XY network of seven spins with a mode that stretches one bond and shortens another

With Pauli matrices X, Y, Z, and no cut-off on the quanta, whose energy is the unit,
H = h + a†a + gV(a + a†), g = 0.8,
h = −0.5(X₁X₂ + Y₁Y₂ + X₂X₃ + Y₂Y₃ + X₂X₆ + Y₂Y₆ + X₂X₇ + Y₂Y₇ + X₃X₄ + Y₃Y₄ + X₄X₅ + Y₄Y₅ + X₅X₆ + Y₅Y₆ + X₅X₇ + Y₅Y₇),
V = X₁X₂ + Y₁Y₂ − X₂X₇ − Y₂Y₇.
Enclose the lowest energy E.

Bounds are rounded outwards (lower ones down, upper ones up). Gaps come from the printed numbers.

h has the lowest level −4.879. With |A|² = A†A, dropping |a + gV|² leaves h − 0.64V² ≥ −8.617, where
V² = 4 − 2(Z₁Z₂ + X₁X₇ + Y₁Y₇ + Z₂Z₇).
The bound ignores the commutators
C = [h, V] = i(X₁Z₂Y₃ − Y₁Z₂X₃ + X₁Z₂Y₆ − Y₁Z₂X₆ + Z₂X₃Y₇ − Z₂Y₃X₇ − X₂Y₅Z₇ + Y₂X₅Z₇ + Z₂X₆Y₇ − Z₂Y₆X₇) + 2i(X₁Z₂Y₇ − Y₁Z₂X₇),
D = [V, C] = 4(X₁X₂ + Y₁Y₂ + X₂X₃ + Y₂Y₃ + X₂X₆ + Y₂Y₆ + X₂X₇ + Y₂Y₇) + 2(X₅X₇ + Y₅Y₇) + 2(X₁X₂Y₃Y₇ + X₁Y₂X₃Y₇ + Y₁X₂Y₃X₇ + Y₁Y₂X₃X₇ − X₁Z₂X₅Z₇ − Y₁Z₂Y₅Z₇ + X₁X₂Y₆Y₇ + X₁Y₂X₆Y₇ + Y₁X₂Y₆X₇ + Y₁Y₂X₆X₇) − 4(X₁Y₂Y₃X₇ + Y₁X₂X₃Y₇ + X₁Y₂Y₆X₇ + Y₁X₂X₆Y₇),
C†C = 18 + 4(X₁X₃ + Y₁Y₃ + X₁X₆ + Y₁Y₆ − X₁X₇ − Y₁Y₇ + X₃X₆ + Y₃Y₆ + X₃X₇ + Y₃Y₇ + X₆X₇ + Y₆Y₇) − 2(Z₁Z₃ + Z₁Z₆ + Z₂Z₅ + Z₃Z₇ + Z₆Z₇) − 8Z₁Z₇ + 4(X₁X₂X₅X₇ + X₁Y₂Y₅X₇ + Y₁X₂X₅Y₇ + Y₁Y₂Y₅Y₇ − X₁Y₃Y₆X₇ − Y₁X₃X₆Y₇) + 2(X₁X₃Y₆Y₇ + X₁Y₃X₆Y₇ + Y₁X₃Y₆X₇ + Y₁Y₃X₆X₇ + X₂X₃X₅X₇ + X₂Y₃X₅Y₇ + Y₂X₃Y₅X₇ + Y₂Y₃Y₅Y₇ + X₂X₅X₆X₇ + X₂X₅Y₆Y₇ + Y₂Y₅X₆X₇ + Y₂Y₅Y₆Y₇).

Eigenstates have ⟨[H, Va]⟩ = ⟨(C − V)a − gV²⟩ = 0. Adding cg times this and its adjoint turns the square into |a + g(1 − c)V − gcC|², and leaves h − g²[(1 + c²)V² − c(1 − c)D + c²C†C]. Its lowest level, a lower bound on E for any c, is at least −8.426 at c = 0.02, −8.364 at 0.03, −8.327 at 0.05, −8.660 at 0.1 and −9.270 at 0.15 (near the best of eleven values tried, 70 ms in all). For c = 0.05 the operator is
h − 0.6416V² + 0.0304D − 0.0016C†C.

The adiabatic bound works with the coordinate q = (a + a†)/2 instead. The zero-point energy of an oscillator of frequency κ gives a†a ≥ (1 − κ²)q² − (1 − κ)/2, and what is left can be minimized at each q. The lowest level of h + 1.6qV is concave in q, so it lies above its chords, and its slope is at most 4.64 in size. At q = −2.8, −2.4, …, 2.8 it is at least −15.151, −13.361, −11.58, −9.817, −8.096, −6.504, −5.318, −4.879, −5.446, −6.989, −8.698, −10.451, −12.224, −14.008, −15.798. With κ = 0.05 the worst piece is −3.304 − 4.46q + 0.9975q² − 0.475, at q ≈ 2.236, so E ≥ −8.765. A finer and wider grid gives −8.763 at κ = 0.05, and a coherent state at q = 2.2 gives E ≤ −8.274.

Ritz gives −5.454 with 1 quantum, −6.245 with 2, −7.320 with 4, −8.128 with 8 and −8.28128 with 16. From below, E ≥ x if every 128×128 pivot Fₙ = h + n − x − (n + 1)g²VFₙ₊₁⁻¹V is positive, where a completed square shows Fₙ ≥ n/2 for large n. With that and Ritz at 39 quanta, E is in [−8.2814603, −8.2814601] (0.9 s). Relative to the shift from h's level (≈ 3.40) the gaps are 9.9% (square), 1.3% (commutator) and 14% (adiabatic).

uncertified means | h | V² | D | C†C
lowest level at c = 0 | −3.66 | 7.75 | 17.91 | 31.75
at c = 0.05 | −3.35 | 7.77 | 1.49 | 23.47
Ritz state, with ⟨a†a⟩ ≈ 5.0 | −3.31 | 7.89 | 3.57 | 26.26

As g varies, with the lower bounds on the left:
g | square | commutator (c) | adiabatic (κ) | E | coherent state
0.2 | −5.008 | −4.935 (0.15) | −4.952 (0.88) | [−4.911, −4.910] | −4.878
0.4 | −5.476 | −5.174 (0.15) | −5.233 (0.3) | [−5.054, −5.053] | −4.880
0.6 | −6.564 | −6.251 (0.1) | −6.616 (0.1) | [−6.157, −6.156] | −6.138
0.8 | −8.617 | −8.327 (0.05) | −8.763 (0.05) | [−8.282, −8.281] | −8.274
1.2 | −14.942 | −14.614 (0.02) | −15.091 (0) | [−14.592, −14.591] | −14.590
1.6 | −23.878 | −23.543 (0.01) | −24.018 (0) | [−23.519, −23.518] | −23.517